One biased qubit and two modes with rotating-wave and transverse coupling

With Pauli matrices X, Y, Z and untruncated oscillators a and b, in units of a's quantum,
H = 0.1X + 0.5Z + a†a + 2b†b + [(0.8X − 0.8iY)a† + h.c.] + X(b + b†).
Bound the ground energy E from below, by sums of squares and by constraints on the ground state's moments.

Bounds are rounded outwards (lower ones down, upper ones up). Gaps and percentages come from the printed numbers, unless stated otherwise.

H is real. A Ritz state with up to 10 quanta gives E ≤ −1.4867642, which is S ≈ 0.977 below the uncoupled level at −0.510. Dropping the squares A†A with A = 0.8X − 0.8iY + a and 2A†A with A = 0.5X + b leaves −1.78 + 0.1X − 0.78Z, so E ≥ −2.5664, a gap of 1.1 S.

Any other squares A†A may be dropped too, if what remains acts on the qubit alone. Letting A combine a, a†, b, b† and qubit operators of the same symmetry gives −1.9473, closing 57% of that gap. Further terms in A, the best pair first, with the runners-up in brackets:
Za and Za†: −1.5419, 95% closed (in their place, the pair with Zb would reach about −1.7654 and that with Xa −1.9429).
Zb and Zb†: −1.5334, 96% closed (in their place, the pair with Xa would reach about −1.5350 and that with iYa −1.5358).
Xa and Xa†: −1.5257, 96% closed (in their place, the pair with iYa would reach about −1.5257 and that with Xb −1.5273).
Xb and Xb†: −1.5207, 97% closed (in their place, the pair with iYb would reach about −1.5234 and that with iYa −1.5247).

Pruned and rounded, such a certificate is H = R + Σ Qᵢⱼvᵢ†vⱼ, with Q positive semidefinite and given by its lower triangle:
v = (1, X, iY, a, a†, b, b†, Za, Za†, Zb),
Q = [0.04; 0.05, 0.87; 0.02, −0.15, 0.46; −0.03, 0.3, −0.11, 0.28; 0.03, 0.19, 0.06, 0.07, 0.1; −0.02, 0.49, −0.04, 0.04, −0.01, 0.99; 0.02, 0.12, −0.03, 0.02, 0.04, 0, 0.04; −0.04, −0.39, 0.27, −0.1, −0.05, −0.04, −0.1, 0.49; 0.04, 0.24, 0.04, 0.05, 0.1, 0.05, 0.05, −0.07, 0.13; 0, 0.01, 0.39, −0.01, 0.05, 0, 0, −0.08, −0.01, 0.97].
Expanding reproduces H's terms with oscillators, for example:
Xa: 0.3 + 0.19 + 0.27 + 0.04 = 0.8
iYa: 0.39 + 0.24 + 0.11 + 0.06 = 0.8
Xb: 0.49 + 0.12 + 0.39 = 1
a†a: 0.28 + 0.1 + 0.49 + 0.13 = 1
b†b: 0.99 + 0.04 + 0.97 = 2
a: −0.03 + 0.03 = 0
b: −0.02 + 0.02 = 0
Za: −0.04 + 0.04 = 0
iYb: −0.01 + 0.04 − 0.03 = 0
a²: 0.07 − 0.07 = 0
What remains is R = −1.64, so E ≥ −1.64. This short version closes 86% of the first gap.

Allowing every A that is linear in the oscillators is the same as minimizing ⟨H⟩ over moments of degree 2 with all ⟨A†A⟩ ≥ 0, and gives −1.5203. An eigenstate also has ⟨[H, O]⟩ = 0, which that optimum violates. Of the most violated cases, these four gain most, with shares from unrounded bounds:
[H, Xb] = −1 − 2Xb + iYb + 1.6(Zab − Za†b) has the mean 0.17. Imposed alone, it closes 21% of what is left.
[H, Xa] = −0.8 − 0.8Z − Xa + iYa + 1.6(Za² − Za†a) has the mean 0.17. Imposed alone, it closes 11% of what is left.
[H, iYb] = −Z + Xb − 2iYb − 0.2Zb − 1.6(Zab + Za†b) − 2(Zb² + Zb†b) has the mean −0.16. Imposed alone, it closes 5.6% of what is left.
[H, iYa] = −0.8 − 0.8Z + Xa − iYa − 0.2Za − 1.6(Za² + Za†a) − 2(Zab + Zb†a) has the mean −0.14. Imposed alone, it closes 3.7% of what is left.
A ground state has ⟨O†[H, O]⟩ ≥ 0 as well, since O cannot lower its energy. The cases that limit the fourth moments are
O = a²: ⟨1.6Xa†²a − 1.6iYa†²a + 2a†²a²⟩ ≤ 0.
O = ab: ⟨Xa†b†a + 0.8Xa†b†b − 0.8iYa†b†b + 3a†b†ab⟩ ≤ 0.
O = b²: ⟨2Xb†²b + 4b†²b²⟩ ≤ 0.

In the table O runs over the products whose commutator fits the degree, and ⟨Oᵢ†[H, Oⱼ]⟩ is a positive matrix.
constraints | moments | lower bound | gap/S | time
degree 2: squares | 32 | −1.5203 | 0.034 | 10 ms
and [H, O] | 32 | −1.5065 | 0.020 | 10 ms
and O†[H, O] | 32 | −1.5065 | 0.020 | 20 ms
degree 4: squares alone | 145 | −1.5203 | 0.034 | 60 ms
and O†[H, O] for O = a², ab, b² | 145 | −1.4879 | 0.0012 | 40 ms
and [H, O] | 145 | −1.48719 | 4.4e-4 | 60 ms
and O†[H, O] | 145 | −1.4867684 | 4.3e-6 | 80 ms
Squares of degree 4 alone gain nothing, as their quartic terms cannot cancel. The solver's residuals are bounded with the ground state's ‖aᵏψ‖ ≤ 1.6ᵏ and ‖bᵏψ‖ ≤ 0.5ᵏ, which follow from taking those powers for O. Maximizing ⟨H⟩ under the last row's constraints gives E ≤ −1.475 with no trial state.

With ⟨H⟩ held below the Ritz bound, the sixth row encloses these moments of the equal mixture of ground states:
moment | first row's optimum (uncertified) | proved
⟨X⟩ | −0.370 | [−0.51, −0.47]
⟨Z⟩ | −0.011 | [−0.033, −0.030]
⟨Xa⟩ | −0.663 | [−0.612, −0.608]
⟨iYa⟩ | −0.338 | [−0.330, −0.326]
⟨Xb⟩ | −0.429 | [−0.398, −0.396]
⟨a²⟩ | 0.260 | [0.223, 0.229]
⟨a†a⟩ | 0.600 | [0.527, 0.532]
⟨b†b⟩ | 0.190 | [0.170, 0.172]